Frustrated array of π junctions at offset charge 1/2 on the hexagonal close-packed lattice: moment bootstrap

On the infinite hexagonal close-packed lattice, each site has a phase θ and an integer charge n = −i∂/∂θ. A site has 6 in-plane bonds and 6 interlayer bonds. With ν = n − 1/2 and θ_ij = θ_i − θ_j,
H = ½ Σ ν_i² + (1/3) Σ_in-plane cos θ_ij + (1/6) Σ_interlayer cos θ_ij.
Bound the ground-state energy per site, e.

Bounds and proved ranges are rounded outwards (lower ends down, upper ends up). Gaps come from the rounded bounds.

A first lower bound is an uncertainty relation. Let C + iS = −(1/3) Σ_in-plane exp i(θ − θ_j) − (1/6) Σ_interlayer exp i(θ − θ_j) around a site, so that C² + S² ≤ 9. For A = ν − i(1/3)S, A†A ≥ 0 reads ν² ≥ (1/3)C − (1/9)S². A site's energy is at least ½ν² − ½C ≥ (1/18)C² − (1/3)C − 1/2, so e ≥ −1. Using instead ν² ≥ 1/4 and C ≤ 3 gives −11/8.

Trial states give the upper bounds −0.067 from a mean-field product with ⟨n⟩ = 0.50 and |⟨exp iθ⟩| = 0.71; −0.079 from a product of clusters of 4 sites.

The bootstrap works with the moments of a large periodic lattice's ground state, which stays a ground state when averaged over the space group, complex conjugation, the global phase and (θ, ν) → (−θ, −ν). Let 1 be a neighbour of site 0 across an in-plane bond and 2 be a neighbour across an interlayer bond, with a prime for another such neighbour, and average over the choices. Products are Weyl-ordered. Then
e = ½⟨ν²⟩ + ⟨cos(θ₀ − θ₁)⟩ + ½⟨cos(θ₀ − θ₂)⟩.
Minimizing this under constraints that the ground state obeys gives a lower bound. For any operators O, the matrix ⟨O†O′⟩ is positive (positivity), and ⟨[H, O]⟩ = 0 (stationarity). As no O can lower the energy, the matrix G(O, O′) = ½⟨O†[H, O′] + O′†[H, O]⟩ is positive too (stability). For example,
⟨[H, ν₀ exp i(θ₀ − θ₁)]⟩ = 1/6 + (5/6)⟨cos(θ₁ − θ₁′)⟩ + ½⟨cos(θ₁ − θ₂)⟩ − ⟨ν₀ν₁ cos(θ₀ − θ₁)⟩ + ⟨ν₀² cos(θ₀ − θ₁)⟩ − (1/6)⟨cos(2θ₀ − 2θ₁)⟩ − (5/6)⟨cos(2θ₀ − θ₁ − θ₁′)⟩ − ½⟨cos(2θ₀ − θ₁ − θ₂)⟩ = 0
⟨[H, ν₀ exp i(θ₀ − θ₂)]⟩ = 1/12 + ⟨cos(θ₁ − θ₂)⟩ + (5/12)⟨cos(θ₂ − θ₂′)⟩ − ⟨ν₀ν₂ cos(θ₀ − θ₂)⟩ + ⟨ν₀² cos(θ₀ − θ₂)⟩ − (1/12)⟨cos(2θ₀ − 2θ₂)⟩ − ⟨cos(2θ₀ − θ₁ − θ₂)⟩ − (5/12)⟨cos(2θ₀ − θ₂ − θ₂′)⟩ = 0
G(ν, ν) = −⟨cos(θ₀ − θ₁)⟩ − ½⟨cos(θ₀ − θ₂)⟩
G(exp(iθ), exp(iθ)) = 1/2
G(ν exp(iθ), ν exp(iθ)) = 1/8 + (3/2)⟨ν²⟩ − ⟨cos(θ₀ − θ₁)⟩ − ½⟨cos(θ₀ − θ₂)⟩
G(exp(iθ), ν exp(iθ)) = 1/4 + ⟨ν²⟩

The first rung is positivity for the operators 1, ν₀, and ν_j and exp ±iθ_0j for the 12 neighbours j of site 0. Later rungs add stationarity and stability, which grow with the moments in use, and these groups of operators (not counting any that the first rung has):
phases (13 operators): exp iθ within one step
doubles (24 operators): exp 2iθ_ij on bonds at site 0
kicks (74 operators): exp iθ_i times 1, ν_i, ν_j or exp iθ_ij on the same bonds
currents (48 operators): ν_i exp ±iθ_ij there
integers: ⟨O†N(N − 1)O′⟩ is positive for phase factors O, as N = n₀ or n₀ + n_j is a whole number
Each dual certificate is checked in interval arithmetic. Its residual is controlled by a priori bounds from ⟨ν²⟩ ≤ 3.3, which holds because e is at most the energy of n = 0.

Each row keeps the earlier constraints. Where there was a choice, the first column shows the gap that each candidate would leave, and the best was taken. Gaps to −0.079 are relative to the best trial state's gain over the state n = 0, which is 1/8 + 0.079 = 0.204.
gap if added | added | moments | largest matrix | e ≥ | gap | seconds (other candidates excluded)
– | first rung | 29 | 38 | −0.298 | 107% | 0.02
phases 107%, doubles 107%, kicks 66%, currents 67%, integers 103%, stationarity 107%, stability 107% | kicks | 112 | 74 | −0.214 | 66% | 0.2
phases 66%, doubles 66%, currents 66%, integers 64%, stationarity 65%, stability 66% | integers | 432 | 74 | −0.209 | 64% | 0.4
phases 64%, doubles 64%, currents 61%, stationarity 63%, stability 64% | currents | 442 | 86 | −0.204 | 61% | 0.6
phases 61%, doubles 61%, stationarity 61%, stability 60% | stability | 1107 | 86 | −0.201 | 60% | 4
phases 60%, doubles 59%, stationarity 57% | stationarity | 1107 | 86 | −0.195 | 57% | 7
phases 57%, doubles 56% | doubles | 1436 | 110 | −0.193 | 56% | 13
– | phases | 1436 | 110 | −0.193 | 56% | 14
The last rung has 106 stationarity equations. Its gap is 62% without currents, 60% without stability, 60% without integers, 59% without stationarity, 57% without kicks, 57% without doubles and still 56% without phases.

Some optimal moments of the first and last rungs follow. They are uncertified, and quantities at an optimum use their unrounded values. Extremizing a moment on the last rung, with the energy held below the best trial state's, proves a range for it. A dash marks a first-rung moment that isn't in e, or a range that wasn't calculated.
moment | first rung | last rung | proved range
⟨ν²⟩ | 0.18 | 0.30 | 0.25 to 0.56
⟨cos(θ₀ − θ₁)⟩ | −0.30 | −0.28 | −0.35 to −0.07
⟨cos(θ₀ − θ₂)⟩ | −0.17 | −0.12 | −0.30 to 0.10
⟨ν₀ν₁⟩ | – | −0.039 | –
⟨cos(2θ₀ − 2θ₁)⟩ | – | 0.102 | –
At the last optimum, G(exp(iθ), ν exp(iθ))² ≤ G(exp(iθ), exp(iθ)) G(ν exp(iθ), ν exp(iθ)) reads 0.552² ≤ 0.500 × 0.922. In all, −0.193 ≤ e ≤ −0.079. Fitted to the last rung's moments, the operator A ≈ ν₀ + 0.29i Σ_in-plane sin θ_0j + 0.13i Σ_interlayer sin θ_0j − 0.0018i Σ_in-plane sin 2θ_0j + 0.0053i Σ_interlayer sin 2θ_0j has ⟨A†A⟩ = 0.011 before rounding, against 0.30 for its first term alone, so its square is a nearly tight constraint.

With kicks, integers, currents, stability and stationarity added, at other Josephson couplings:
factor | e ≥ | trial state's e | ⟨ν²⟩
1/4 | 0.057 | 0.087 | 0.251 to 0.327
1/2 | −0.021 | 0.040 | 0.25 to 0.43
2 | −0.57 | −0.37 | 0.29 to 0.75
4 | −1.40 | −1.09 | 0.44 to 1.03